Keeping one direction of a positive remainder for a three-term power-law potential in three dimensions

(a) A particle in three dimensions has H = −∇² + V with V = 2r³ − 2r² − 4/r (ħ²/2m = 1). E₀ is its lowest energy. Compare V with a solvable potential, then improve that bound by the Cauchy–Schwarz inequality.
(b) As in (a), with V = 4r³ − 2r² − 4/r.
(c) As in (a), with V = 9r³ − 2r² − 4/r.

Bounds are rounded outwards (lower ones down, upper ones up). Percentages come from the rounded numbers as printed.

(a) The ground state has no node, so work among radial states. Here ∇²ψ = ψ″ + 2ψ′/r, with weight r².

With the Coulomb potential V₀ = −4/r, H₀ has levels eₙ = −4/(n + 1)². It has φ = e^(−2r) at energy e₀ = −4 and a gap Δ = 3 above it. The remainder P = V − V₀ + 1/3 is nonnegative,
  V − V₀ + 1/3 = 2r³ − 2r² + 1/3 = (r − 2/3)²(2r + 2/3) + 1/27 ≥ 0
and dropping it gives E₀ ≥ −4 − 1/3 = −13/3.

Keep instead P ≥ |Pφ⟩⟨Pφ|/⟨P⟩ and H₀ ≥ e₀ + Δ(1 − |φ⟩⟨φ|). Their sum exceeds e₀ by at least the lower eigenvalue δ of a 2 × 2 matrix on the span of φ and Pφ, with trace Δ + ⟨P²⟩/⟨P⟩ and determinant Δ⟨P⟩. Averaging over the normalized φ², ⟨rⁿ⁺¹⟩/⟨rⁿ⟩ = (n + 3)/4, so ⟨r²⟩ = 3/4, ⟨r³⟩ = 15/16, ⟨r⁴⟩ = 45/32, ⟨r⁵⟩ = 315/128 and ⟨r⁶⟩ = 315/64. Then
  ⟨P⟩ = ⟨2r³ − 2r² + 1/3⟩ = 15/8 − 3/2 + 1/3 = 17/24
  ⟨P²⟩ = ⟨4r⁶ − 8r⁵ + 4r⁴ + 4r³/3 − 4r²/3 + 1/9⟩ = 315/16 − 315/16 + 45/8 + 5/4 − 1 + 1/9 = 431/72
  trace = 3 + (431/72)/(17/24) = 584/51 and determinant = 17/8
so E₀ ≥ −13/3 + δ = −13/3 + 292/51 − √((292/51)² − 17/8) > −4.145. From above, φ itself gives E₀ ≤ −13/3 + 17/24 = −29/8 = −3.625.

Take ψ = (1 + r)φ with φ = e^(−3r), so that ψ′/φ = −3r − 2. Averaging over the normalized φ², ⟨rⁿ⁺¹⟩/⟨rⁿ⟩ = (n + 3)/6, so ⟨1/r⟩ = 3, ⟨r⟩ = 1/2, ⟨r²⟩ = 1/3, ⟨r³⟩ = 5/18, ⟨r⁴⟩ = 5/18 and ⟨r⁵⟩ = 35/108. Then
  norm = ⟨r² + 2r + 1⟩ = 1/3 + 1 + 1 = 7/3
  kinetic = ⟨9r² + 12r + 4⟩ = 3 + 6 + 4 = 13
  potential = ⟨2r⁵ + 2r⁴ − 2r³ − 2r² − 4r − 8 − 4/r⟩ = 35/54 + 5/9 − 5/9 − 2/3 − 2 − 8 − 12 = −1189/54
and E₀ ≤ (13 − 1189/54)/(7/3) = −487/126 < −3.865.

So −4.145 ≤ E₀ ≤ −3.865, a gap of 5.7% of the kinetic energy (4.87). Numerically (uncertified) E₀ ≈ −3.9338. On the same scale the lower bounds −4.334 and −4.145 miss it by 8.2% and 4.3%, and the upper bounds −3.625 and −3.865 by 6.3% and 1.4%. The projection recovers 47% of what dropping P lost.

(b) With the Coulomb potential V₀ = −4/r, H₀ has levels eₙ = −4/(n + 1)². It has φ = e^(−2r) at energy e₀ = −4 and a gap Δ = 3 above it. The remainder P = V − V₀ + 1/8 is nonnegative,
  V − V₀ + 1/8 = 4r³ − 2r² + 1/8 = 4r(r − 1/2)² + 2(r − 1/4)² ≥ 0
and dropping it gives E₀ ≥ −4 − 1/8 = −33/8.

Averaging over the normalized φ², ⟨rⁿ⁺¹⟩/⟨rⁿ⟩ = (n + 3)/4, so ⟨r²⟩ = 3/4, ⟨r³⟩ = 15/16, ⟨r⁴⟩ = 45/32, ⟨r⁵⟩ = 315/128 and ⟨r⁶⟩ = 315/64. Then
  ⟨P⟩ = ⟨4r³ − 2r² + 1/8⟩ = 15/4 − 3/2 + 1/8 = 19/8
  ⟨P²⟩ = ⟨16r⁶ − 16r⁵ + 4r⁴ + r³ − r²/2 + 1/64⟩ = 315/4 − 315/8 + 45/8 + 15/16 − 3/8 + 1/64 = 2917/64
  trace = 3 + (2917/64)/(19/8) = 3373/152 and determinant = 57/8
so E₀ ≥ −33/8 + δ = −33/8 + 3373/304 − √((3373/304)² − 57/8) > −3.80. From above, φ itself gives E₀ ≤ −33/8 + 19/8 = −7/4 = −1.75.

Take ψ = (1 + 4r)φ with φ = e^(−4r), so that ψ′/φ = −16r. Averaging over the normalized φ², ⟨rⁿ⁺¹⟩/⟨rⁿ⟩ = (n + 3)/8, so ⟨1/r⟩ = 4, ⟨r⟩ = 3/8, ⟨r²⟩ = 3/16, ⟨r³⟩ = 15/128 and ⟨r⁵⟩ = 315/4096. Then
  norm = ⟨16r² + 8r + 1⟩ = 3 + 3 + 1 = 7
  kinetic = ⟨256r²⟩ = 48
  potential = ⟨64r⁵ − 12r³ − 2r² − 64r − 32 − 4/r⟩ = 315/64 − 45/32 − 3/8 − 24 − 32 − 16 = −4407/64
and E₀ ≤ (48 − 4407/64)/7 = −1335/448 < −2.97.

So −3.80 ≤ E₀ ≤ −2.97, a gap of 14% of the kinetic energy (6.10). Numerically (uncertified) E₀ ≈ −3.115. On the same scale the lower bounds −4.13 and −3.80 miss it by 17% and 11%, and the upper bounds −1.75 and −2.97 by 22% and 2.4%. The projection recovers 33% of what dropping P lost.

(c) With the Coulomb potential V₀ = −6/r, H₀ has levels eₙ = −9/(n + 1)². It has φ = e^(−3r) at energy e₀ = −9 and a gap Δ = 27/4 above it. The remainder P = V − V₀ − 13/3 is nonnegative,
  r(V − V₀ − 13/3) = 9r⁴ − 2r³ − 13r/3 + 2 = (r − 1/2)²(9r² + 7r + 3/4) + 4(r − 2/3)² + 5/144 ≥ 0
and dropping it gives E₀ ≥ −9 + 13/3 = −14/3.

Averaging over the normalized φ², ⟨rⁿ⁺¹⟩/⟨rⁿ⟩ = (n + 3)/6, so ⟨1/r²⟩ = 18, ⟨1/r⟩ = 3, ⟨r⟩ = 1/2, ⟨r²⟩ = 1/3, ⟨r³⟩ = 5/18, ⟨r⁴⟩ = 5/18, ⟨r⁵⟩ = 35/108 and ⟨r⁶⟩ = 35/81. Then
  ⟨P⟩ = ⟨9r³ − 2r² − 13/3 + 2/r⟩ = 5/2 − 2/3 − 13/3 + 6 = 7/2
  ⟨P²⟩ = ⟨81r⁶ − 36r⁵ + 4r⁴ − 78r³ + 160r²/3 − 8r + 169/9 − 52/(3r) + 4/r²⟩ = 35 − 35/3 + 10/9 − 65/3 + 160/9 − 4 + 169/9 − 52 + 72 = 166/3
  trace = 27/4 + (166/3)/(7/2) = 1895/84 and determinant = 189/8
so E₀ ≥ −14/3 + δ = −14/3 + 1895/168 − √((1895/168)² − 189/8) > −3.57. From above, φ itself gives E₀ ≤ −14/3 + 7/2 = −7/6 < −1.16.

Take ψ = (1 + 9r/2)φ with φ = e^(−9r/2), so that ψ′/φ = −81r/4. Averaging over the normalized φ², ⟨rⁿ⁺¹⟩/⟨rⁿ⟩ = (n + 3)/9, so ⟨1/r⟩ = 9/2, ⟨r⟩ = 1/3, ⟨r²⟩ = 4/27, ⟨r³⟩ = 20/243, ⟨r⁴⟩ = 40/729 and ⟨r⁵⟩ = 280/6561. Then
  norm = ⟨81r²/4 + 9r + 1⟩ = 3 + 3 + 1 = 7
  kinetic = ⟨6561r²/16⟩ = 243/4
  potential = ⟨729r⁵/4 + 81r⁴/2 − 9r³ − 2r² − 81r − 36 − 4/r⟩ = 70/9 + 20/9 − 20/27 − 8/27 − 27 − 36 − 18 = −1945/27
and E₀ ≤ (243/4 − 1945/27)/7 = −1219/756 < −1.61.

So −3.57 ≤ E₀ ≤ −1.61, a gap of 25% of the kinetic energy (7.83). Numerically (uncertified) E₀ ≈ −1.785. On the same scale the lower bounds −4.67 and −3.57 miss it by 37% and 23%, and the upper bounds −1.16 and −1.61 by 8.0% and 2.2%. The projection recovers 38% of what dropping P lost.